Bounds on the pair-binding energy of a seven-site cluster with 13 bonds in the attractive Hubbard model

The seven sites have one orbital each, and the 13 bonds are 1–2–…–7, 1–3, 1–4, 1–5, 2–4, 2–5, 3–5 and 4–7. The Hamiltonian is H = −t Σ hᵢⱼ + U Σ nᵢ↑nᵢ↓, where hᵢⱼ = Σσ (c†ᵢσ cⱼσ + h.c.) hops along a bond. Here t = −1 and U = −2, so energies are in units of |t|.

E(N) is the lowest energy of this finite lattice model with N electrons and any spin. We bound Δ = E(8) + E(6) − 2E(7).

Bounds are rounded outwards (lower ones down, upper ones up). Differences and percentages come from the printed numbers.

The one-electron levels are −2, −1.273, −1 (twice), 0, 1.140 and 4.133, so seven free electrons leave an open shell, with three in the two orbitals at −1.

energy | N = 6 | N = 7 | N = 8 | second difference
free electrons | −8.546 | −9.546 | −10.546 | 0.000
least interaction energy | −6 | −6 | −8 | −2
best determinant found (upper bounds) | −11.929 | −13.335 | −15.821 | −1.080
Lanczos vector (upper bounds) | −12.356 | −13.541 | −16.023 | −1.297

The Lanczos vectors have spins 0, 1/2 and 0. To prove Δ < 0, a lower bound on E(7) must exceed the mean of its neighbours' upper bounds, −14.1895. For each N we minimize ⟨H⟩ over moments for which ⟨A†B⟩ is a positive semidefinite matrix and ⟨A†(Σnᵢ − N)⟩ = 0, averaging over the 12 permutations of the sites that preserve H, and verify the dual solution in interval arithmetic. For N = 7 every multiplet has a member with total Sᶻ = ½, so that is fixed too. At odd N, operators that lead to an impossible sector are set to annihilate the state. Rung 0 draws A and B from 1, cᵢσ, nᵢ, nᵢ↑nᵢ↓, cᵢ↑cᵢ↓ and the spins Sᵢ, and each later rung adds a family, all together with adjoints, spin-rotated images and i ↔ j.

rung | added | most moments | seconds | E(6) ≥ | E(7) ≥ | E(8) ≥ | Δ ≥ | Δ ≤
0 | – | 91 | 0.1 | −14.547 | −15.547 | −18.547 | −6.012 | 2.715
1 | nᵢ↓cᵢ↑ on the 7 sites | 127 | 0.1 | −12.788 | −13.962 | −16.209 | −1.915 | −0.455
2 | c†ⱼ↓cᵢ↑cᵢ↓ on the 13 bonds | 298 | 0.3 | −12.677 | −13.848 | −16.154 | −1.749 | −0.683
3 | nᵢcⱼ↑ on the 13 bonds | 514 | 0.6 | −12.404 | −13.608 | −16.043 | −1.365 | −1.163
4 | c†ᵢσ cⱼσ′ and cᵢσ cⱼσ′ on the 13 bonds | 677 | 1.1 | −12.401 | −13.593 | −16.040 | −1.359 | −1.193
5 | c†ₖ↓cᵢ↑cᵢ↓ on the 8 pairs i, k two bonds apart | 822 | 1.8 | −12.383 | −13.575 | −16.032 | −1.333 | −1.229
6 | nᵢcₖ↑ on the 8 pairs i, k two bonds apart | 887 | 2.4 | −12.378 | −13.569 | −16.030 | −1.326 | −1.241
7 | Sᶻᵢcⱼ↑ + S⁻ᵢcⱼ↓ on the 13 bonds | 1268 | 5.6 | −12.365 | −13.555 | −16.025 | −1.308 | −1.269

Rung 1 is the first to prove Δ < 0, so no chemical potential makes N = 7 the ground state. Moving one electron between two separate copies that hold 7 each lowers their total energy by 1.269 to 1.308. Rung 3 shows that the determinants' −1.080 is too high. The last brackets on the three energies are 0.009, 0.014 and 0.002 wide, which makes that on Δ 0.039 wide, or 3.0% of the trial states' |Δ|.

Rung 7 gives these bounds when it is told less about the sector. With only the mean number fixed, it admits an equal mixture of 6 and 8 electrons, so no list of operators could prove Δ < 0.

rung 7 with | E(6) ≥ | E(7) ≥ | E(8) ≥ | Δ ≥ | Δ ≤
no condition on Sᶻ | −12.365 | −14.045 | −16.025 | −1.308 | −0.289
only ⟨Σnᵢ⟩ = N | −12.365 | −14.200 | −16.025 | −1.308 | 0.021

These are some of the last rung's uncertified moments, with the symmetry-averaged trial states' in brackets.

moment | N = 6 | N = 7 | N = 8
⟨n₁⟩ | 0.934 (0.935) | 1.273 (1.215) | 1.574 (1.575)
⟨n₄⟩ | 1.144 (1.149) | 1.120 (1.224) | 1.201 (1.202)
⟨n₆⟩ | 0.454 (0.449) | 0.471 (0.454) | 0.438 (0.436)
Σ⟨nᵢ↑nᵢ↓⟩ | 2.118 (2.110) | 2.247 (2.207) | 2.915 (2.913)

Around other electron numbers, rung 7 gives:

N | E(N) ≥ | E(N) ≤ | Δ ≥ | trial Δ | Δ ≤
3 | −6.329 | −6.328 | – | – | –
4 | −8.647 | −8.642 | 0.986 | 1.001 | 1.011
5 | −9.969 | −9.955 | −1.102 | −1.088 | −1.060
6 | −12.365 | −12.356 | 1.188 | 1.216 | 1.234
7 | −13.555 | −13.541 | −1.308 | −1.297 | −1.269
8 | −16.025 | −16.023 | 1.759 | 1.775 | 1.779
9 | −16.732 | −16.730 | −0.706 | −0.703 | −0.699
10 | −18.141 | −18.140 | 1.588 | 1.591 | 1.593
11 | −17.960 | −17.959 | – | – | –